The equation of state of the Kondo–Hubbard model on the honeycomb lattice

Spin-½ electrons move on an infinite two-dimensional lattice with sites A and B in each cell. Each site i also has a localized spin ½, labelled i′. Each cell's bonds, with the far end's cell offset in brackets, are A–B, B–A(1,0), B–A(0,1). Each site has three bonds.

  H = −Σ_bonds t T_ij + Σ_sites [U d_i + J_K S_i·S_i′],

with T_ij = Σ_σ (c†_iσ c_jσ + h.c.), n_i = n_i↑ + n_i↓, d_i = n_i↑ n_i↓ and S_i the spin at i. Here t = 1, U = 6 and J_K = −8. Let e(n) be the ground-state energy per site at n electrons per site. What do bounds on it prove about the chemical potential, the charge gap at n = 1/2 and phase separation?

Bounds are rounded outwards (lower ones down, upper ones up), and the lines' intercepts down; a tiny safety margin can shift even round values. Percentages come from the printed numbers.

Lower bounds come from Anderson's argument. In a symmetry-averaged state equivalent terms have equal means, so one cell of H − μ Σ n_i has the same mean as any cluster operator h with the same total coefficient for each type of term. That mean is at least the lowest level of h over all particle numbers. All sites are equivalent. The coefficients are optimized on the sites A00 B00 A01, and then on A00 B00 A01 B01 A10, there with T_ij and S_i·S_j allowed on further pairs, in 15 s a point. Sites are named by position, so B10 is site B of cell (1,0). Upper bounds are from mean-field states or strips in matrix-product states of bond dimension up to 64. The gap between the two is given relative to the energy that the upper bound gains over uncorrelated sites, filled at random so as to minimize just the on-site terms.

At n = 1/2, with sites numbered from 1 as listed, the coefficients on three sites, at μ = −2.53, round to
  h = −3(T_12 + T_23)/2 − 4.19(S_1·S_1′ + S_3·S_3′)/2 − 11.81 S_2·S_2′ + 7.33(d_1 + d_3)/2 + 4.67 d_2 + 1.46(n_1 + n_3)/2 + 3.6 n_2.
With 0, 1, 2, … electrons the lowest levels are about 0.00, −1.706, −1.706, −0.49, 4.22, 10.25, 22.12. The proved minimum gives e ≥ [−1.7060 − 2.53]/2 = −2.118.

The table's other lower bounds, including all those on 5 sites, come from separate certificates that are not shown. Unless stated otherwise, what follows uses the better lower bound in each row. Each certificate holds at every density, as a line of slope μ below e(n).
n | lower bound, 3 sites | lower bound, 5 sites | upper bound | uncorrelated sites | gap | the better bound's line
1/4 | −1.251 | −1.176 | −1.046 | −0.500 | 24% | −0.32 − 3.426n
1/2 | −2.118 | −1.923 | −1.787 | −1.000 | 17% | −0.772 − 2.303n
3/4 | −2.568 | −2.340 | −2.076 | −1.500 | 46% | −1.548 − 1.056n
1 | −2.595 | −2.381 | −2.290 | −2.000 | 31% | −5.382 + 3.001n
5/4 | −1.068 | −0.840 | −0.573 | 0 | 47% | −9.66 + 7.056n
3/2 | 0.881 | 1.077 | 1.213 | 2.000 | 17% | −11.378 + 8.303n
7/4 | 3.249 | 3.324 | 3.454 | 4.000 | 24% | −13.172 + 9.426n
Exactly, e(0) = 0 and e(2) = 6.

Since e is convex, its slopes on either side of n lie between those of any chords to a lower and a higher density. The best chords give:
  n = 1/4: μ ≥ (−1.176 − 0)/0.25 ≥ −4.71 and μ ≤ (−1.787 + 1.176)/0.25 ≤ −2.44
  n = 1/2: μ ≥ (−1.923 + 1.046)/0.25 ≥ −3.51 and μ ≤ (−2.290 + 1.923)/0.5 ≤ −0.73
  n = 3/4: μ ≥ (−2.340 + 1.787)/0.25 ≥ −2.22 and μ ≤ (−2.290 + 2.340)/0.25 ≤ 0.20
  n = 1: μ ≥ (−2.381 + 1.787)/0.5 ≥ −1.19 and μ ≤ (1.213 + 2.381)/0.5 ≤ 7.19
  n = 5/4: μ ≥ (−0.840 + 2.290)/0.25 ≥ 5.80 and μ ≤ (1.213 + 0.840)/0.25 ≤ 8.22
  n = 3/2: μ ≥ (1.077 + 2.290)/0.5 ≥ 6.73 and μ ≤ (3.454 − 1.077)/0.25 ≤ 9.51
  n = 7/4: μ ≥ (3.324 − 1.213)/0.25 ≥ 8.44 and μ ≤ (6 − 3.324)/0.25 ≤ 10.71
The charge gap at n = 1/2, the jump of the slope, is at most −0.73 + 3.51 = 2.78. Chords cannot show that it is positive.

If two densities coexist, e is linear between them. That rules out these pairs, and any that enclose them:
  0 and 1/2: mixed with weights 1/2 and 1/2, they have energy at least −0.962, but e(1/4) ≤ −1.046;
  1/4 and 3/4: mixed with weights 1/2 and 1/2, they have energy at least −1.758, but e(1/2) ≤ −1.787;
  3/4 and 5/4: mixed with weights 1/2 and 1/2, they have energy at least −1.590, but e(1) ≤ −2.290;
  5/4 and 7/4: mixed with weights 1/2 and 1/2, they have energy at least 1.242, but e(3/2) ≤ 1.213;
  3/2 and 2: mixed with weights 1/2 and 1/2, they have energy at least 3.538, but e(7/4) ≤ 3.454.

At a given μ the density minimizes e − μn. A line a + sn and a trial value Φ of e − μn then require a + (s − μ)n ≤ Φ.
  At μ = −1 the state with n = 3/4 reaches −1.326, so n ≥ (−1.326 + 0.772)/(−2.303 + 1) ≥ 0.42 and n ≤ (−1.326 + 5.382)/(3.001 + 1) ≤ 1.02.
  At μ = 1.5 the state with n = 1 reaches −3.790, so n ≥ (−3.790 + 1.548)/(−1.056 − 1.5) ≥ 0.87 and n ≤ (−3.790 + 9.660)/(7.056 − 1.5) ≤ 1.06.
  At μ = 4.5 the state with n = 1 reaches −6.790, so n ≥ (−6.790 + 1.548)/(−1.056 − 4.5) ≥ 0.94 and n ≤ (−6.790 + 9.660)/(7.056 − 4.5) ≤ 1.13.
  At μ = 7 the state with n = 5/4 reaches −9.323, so n ≥ (−9.323 + 5.382)/(3.001 − 7) ≥ 0.98 and n ≤ (−9.323 + 11.378)/(8.303 − 7) ≤ 1.58.